An electron in a hard sphere with an axial octupole and an electric field

In atomic units and without spin, H = ½p² + 10(2z³ − 3x²z − 3y²z) + 20z in the continuum ball r < 1, with ψ = 0 at its wall. Enclose E, the lowest level with L_z = 1. Levels are counted within that sector.

Bounds are rounded outwards (lower ones and floors down, upper ones up). Gaps come from the printed numbers.

Split off U = 10(2z³ − 3x²z − 3y²z) + 20z, which is at least −20 − 20 = −40 in the ball. The rest separates, and local energies bound its first levels:
level | orbital | at least | with U = −40
1 | 2p | 10.09 | −29.91
2 | 3d | 16.60 | −23.40
3 | 4f | 24.41 | −15.59
4 | 3p | 29.83 | −10.17
5 | 5g | 33.47 | −6.53
6 | 4d | 41.35 | 1.35
7 | 6h | 43.76 | 3.76
8 | 5f | 54.25 | 14.25
9 | 7i | 55.25 | 15.25
10 | 4p | 59.44 | 19.44
11 | 8k | 67.94 | 27.94

Try f = r(1 − r)Y(1, 1), where Y(ℓ, m) are normalized spherical harmonics with Condon–Shortley signs.
  (2z³ − 3x²z − 3y²z)Y(1, 1) = r³[−(6√5/35)Y(2, 1) + (2√30/21)Y(4, 1)], and ⟨r³⟩ = 7/24.
  zY(1, 1) = r[(√5/5)Y(2, 1)], and ⟨r⟩ = 5/8.
With ⟨½p²⟩ = 21/2, E ≤ 10.5, and the variance is 53.67. Temple's bound E ≥ ⟨H⟩ − variance/(ρ − ⟨H⟩) needs a floor ρ under level 2 but above ⟨H⟩, and −23.40 is too low.

To raise it, replace U by sU − 40(1 − s), so that every level rises with s. A floor ρ for one level then stays valid at larger s. There, each negative root of (H − ρ)v = μ(H − ρ)²v in a basis gives a floor ρ + 1/μ for one of the levels below (Lehmann). With 105 polynomials, and each s chosen beforehand from their Ritz values:
s | floor used | new floors, from level 1 | seconds, given the matrices
0.2 | 27.94 for level 11 | −22.03, −15.53, −7.64, −2.23, 1.47, 9.26, 11.79, 22.15, 23.33, 27.41 | 0.005
0.25 | 27.41 for level 10 | −20.10, −13.60, −5.67, −0.26, 3.47, 11.22, 13.80, 24.09, 25.37 | 0.005
0.45 | 24.09 for level 8 | −12.56, −6.03, 2.15, 7.53, 11.44, 18.93, 21.86 | 0.006
0.5 | 21.86 for level 7 | −10.72, −4.17, 4.09, 9.47, 13.42, 20.84 | 0.006
0.65 | 20.84 for level 6 | −5.31, 1.35, 9.85, 15.25, 19.35 | 0.005
0.75 | 19.35 for level 5 | −1.81, 5.00, 13.65, 19.08 | 0.004
0.85 | 19.08 for level 4 | 1.60, 8.63, 17.43 | 0.004
1 | 17.43 for level 3 | 6.55, 14.04 | 0.004
With ρ = 14.04 as the floor for level 2, the single function f gives E ≥ 10.500 − 53.67/3.54 ≥ −5. Two orthogonal functions, each normalized, do better:
function | row of H | row of H² | coefficient
r(1 − r)Y(1, 1) | 10.500, 4.514 | 163.92, 129.90 | 5
r²(1 − r)Y(2, 1) | 4.514, 18.000 | 129.90, 538.95 | −1
That mixture has ⟨H⟩ ≈ 235.36/26 ≈ 9.052, ⟨H²⟩ ≈ 3337.95/26 ≈ 128.38 and variance 46.4, so −0.3 ≤ E ≤ 9.1.

Lehmann's lower bound is Temple's for the best mixture. Here it and Ritz's upper bound use polynomials in r, x, y and z that vanish at the wall, and Δ ≈ 7.50 is the distance to level 2.
degree | functions | Lehmann from 14.04 | Ritz | gap/Δ | seconds, given the matrices
2 | 1 | −5 | 11 | 2.1 | 0.003
3 | 3 | 4.5 | 8.3 | 0.51 | 0.003
4 | 6 | 6.39 | 7.31 | 0.12 | 0.003
5 | 10 | 6.48 | 6.84 | 0.048 | 0.003
6 | 15 | 6.535 | 6.634 | 0.013 | 0.003
8 | 28 | 6.5499 | 6.5566 | 8.9e-4 | 0.004
10 | 45 | 6.5514 | 6.5527 | 1.7e-4 | 0.005
12 | 66 | 6.552473 | 6.552542 | 9.2e-6 | 0.007
15 | 105 | 6.55253927 | 6.55253943 | 2.1e-8 | 0.01
The first floor, −23.40, is below E itself.

The best function has ⟨2z³ − 3x²z − 3y²z⟩ ≈ −6.59e-4 (f has 0) and ⟨z⟩ ≈ −0.384 (f has 0), and its largest weights are 0.5763 on Y(1, 1), 0.3071 on Y(2, 1), 0.0845 on Y(3, 1), 0.0251 on Y(4, 1) and 0.0058 on Y(5, 1) (uncertified).

Scaling the applied fields:
factor | steps in s | level 2's floor before | after | lower | upper
0.1 | 1 | 12.60 | 16.57 | 10.0644 | 10.0645
0.3 | 2 | 4.60 | 16.31 | 9.8130 | 9.8131
0.7 | 6 | −11.40 | 15.18 | 8.4550 | 8.4551
1 | 8 | −23.40 | 14.04 | 6.5525 | 6.5526
At factor 1.3 no bound was found.